Ising model on the fcc lattice of corners and face centres, with J₁, J₁′, Y and h

The infinite fcc lattice of corners and face centres consists of the integer points (x, y, z) with no odd coordinate (type A) or two (type B), with metric R² = x² + y² + z². Each site has a spin σ = ±1, and H = Σ J σᵢσⱼ + Σ Y σᵢσⱼσₖσₗ − Σ h σᵢ, counting each pair once, with couplings labelled by symmetry class. Y acts on every image of the regular tetrahedron (0,0,0), (1,1,0), (1,0,1), (0,1,1) (2 per site).

class | R² | example | pairs per site
1 | 2 | (0,0,0) to (1,1,0), A–B | 3
1′ | 2 | (1,1,0) to (1,0,1), B–B | 3

Bound the ground-state energy per site, E₀, for (J₁, J₁′, Y, h) = (−6, 5, 1, 5), (5, 2, −1, 1) and (2, 1, 1, 2).

With spatial averages M = ⟨σ⟩, C = ⟨σᵢσⱼ⟩ and U = ⟨σᵢσⱼσₖσₗ⟩, the energy per site is E = 3J₁C₁ + 3J₁′C₁′ + 2YU − (1/4)hM_A − (3/4)hM_B. An inequality that holds in every state of a small cluster can be averaged over all the cluster's symmetry images. That makes it a linear constraint on these moments in any configuration, periodic or not. Below, a, b, c, … are the values on a cluster's sites, in order, and brackets give the classes of their pairs. Each step adds a constraint that the last optimum violates, and minimizes E again. The steps were picked from a wider search, with the final certificate known.

For (−6, 5, 1, 5), E = −(5/4)M_A − (15/4)M_B − 18C₁ + 15C₁′ + 2U. Term by term, E ≥ −40 at the moments (M_A, M_B, C₁, C₁′, U) = (1, 1, 1, −1, −1).
On the pair a (1,1,0), b (1,0,1) [types BB; in class 1′], L₁ = ⟨(1−a)(1−b)⟩ = 1 − 2M_B + C₁′ ≥ 0. It was −2 at the last optimum; now linear programming gives E ≥ −145/4 at (1, 0, 1, −1, −1).
On (0,0,0), (1,1,0) [types AB; in class 1], L₂ = ⟨(1−a)(1+b)⟩ = 1 − M_A + M_B − C₁ ≥ 0. It was −1; now E ≥ −35 at (0, 0, 1, −1, −1).
On the equilateral triangle a (0,0,0), b (1,1,0), c (1,0,1) [types ABB; ab, ac in class 1; bc in 1′], ⟨(b+c−a)²⟩ = 3 − 4C₁ + 2C₁′ ≥ 1, as the sum is odd, so L₃ = 1 − 2C₁ + C₁′ ≥ 0. It was −2; now E ≥ −73/4 at (1, 0, 0, −1, −1).
On (1,1,0), (1,0,1), (0,1,1) [types BBB; all pairs in class 1′], (a+b+c)² ≥ 1 gives L₄ = 1 + 3C₁′ ≥ 0. It was −2; now E ≥ −31/2 at (1, 1/3, 1/3, −1/3, −1).
The certificate is E + 31/2 = (15/8)L₁ + 9L₃ + (11/8)L₄ + (5/4)(1 − M_A) + 2(1 + U), in which no term is negative. From above, a search of periodic cells suggests σ = −1 only at (0,1,1), with periods (2,0,0), (0,2,0), (0,0,2) (4-site cell). Per cell 4 of 12 and 8 of 12 pairs are antiparallel, which matches the optimum, so E₀ = −31/2.
Relative to the ordering energy (a uniformly random configuration’s energy minus this one’s), 31/2, the gap went 158%, 134%, 126%, 18%, 0, and dropping one constraint reopens it to 16% (L₁), 72% (L₃) or 18% (L₄). For general couplings the multipliers are 3h/8 on L₁, −3J₁/2 on L₃, (4J₁ + 8J₁′ − h)/8 on L₄, h/4 on (1 − M_A) and 2Y on (1 + U). Varying J₁′ alone, the proof holds for J₁′ ≥ 29/8.

For (5, 2, −1, 1), E = −(1/4)M_A − (3/4)M_B + 15C₁ + 6C₁′ − 2U. With L₁ to L₄, E ≥ −39/2 at (1, 1/3, −1, −1/3, 1).
On the sites of L₂, L₅ = ⟨(1−a)(1−b)⟩ = 1 − M_A − M_B + C₁ ≥ 0. It was −4/3; now E ≥ −115/6 at (−1/3, 1/3, −1, −1/3, 1).
On the sites of L₃, (a+b+c)² ≥ 1 gives L₆ = 1 + 2C₁ + C₁′ ≥ 0. It was −4/3; now E ≥ −23/2 at (−1, 1, −1, 1, 1).
On the regular tetrahedron a (0,0,0), b (1,1,0), c (1,0,1), d (0,1,1) [types ABBB], add these lines, whose means follow the arrows:
  ab + ac + ad → 3C₁
  −(bc + bd + cd) → −3C₁′
  −3abcd → −3U
Over 2⁴ states the least sum is −3, so L₇ = 1 + C₁ − C₁′ − U ≥ 0. It was −2; now E ≥ −28/3 at (1/3, 1/3, −1/3, −1/3, 1).
On the regular tetrahedron a (0,0,0), b (1,1,0), c (1,0,1), d (0,1,1) [types ABBB; ab, ac, ad in 1; bc, bd, cd in 1′], ⟨(a+b+c+d−1)²⟩ = 5 − 2M_A − 6M_B + 6C₁ + 6C₁′ ≥ 1, so L₈ = 2 − M_A − 3M_B + 3C₁ + 3C₁′ ≥ 0. It was −4/3; now E ≥ −9 at (1, −1/3, −1/3, −1/3, 1).
The certificate is E + 9 = (13/2)L₆ + (5/4)L₇ + (1/4)L₈ + (3/4)(1 − U). Take σ = −1 only where y ≡ 1 mod 2 (4-site cell). Per cell 8 of 12 and 8 of 12 pairs are antiparallel, which matches the optimum, so E₀ = −9.
Relative to the ordering energy, 9, the gap went 117%, 113%, 28%, 3.7%, 0, and dropping one constraint reopens it to 91% (L₆), 28% (L₇) or 3.7% (L₈). For general couplings the multipliers are (2J₁ + 2J₁′ − h)/2 on L₆, (4J₁ − 8J₁′ + h)/4 on L₇, h/4 on L₈, 0 on (1 − M_A) and (8J₁′ − 4J₁ − 8Y − h)/4 on (1 − U). Varying J₁′ alone, the proof holds for 13/8 ≤ J₁′ ≤ 21/8. Below 13/8 the structure is beaten by σ = −1 on type A and σ = +1 on type B, with moments (−1, 1, −1, 1, −1).

For (2, 1, 1, 2), E = −(1/2)M_A − (3/2)M_B + 6C₁ + 3C₁′ + 2U. With L₁ to L₈, E ≥ −6 at (−1, 1, −1, 1, −1).
The certificate is E + 6 = (3/2)L₆ + (1/2)L₈ + (3/2)(1 + C₁) + 2(1 + U). Take σ = −1 on type A and σ = +1 on type B. Per cell 12 of 12 and 0 of 12 pairs are antiparallel, which matches the optimum, so E₀ = −6.
Relative to the ordering energy, 6, dropping one constraint reopens the gap to 33% (L₆). Dropping just L₈ costs nothing. For general couplings the multipliers are 0 on L₅, (12J₁′ − 3h)/4 on L₆, h/4 on L₈, (12J₁ − 24J₁′ + 3h)/4 on (1 + C₁) and 2Y on (1 + U). Varying h alone, the proof holds for 0 ≤ h ≤ 4.

The searches whose results were kept took 1 s.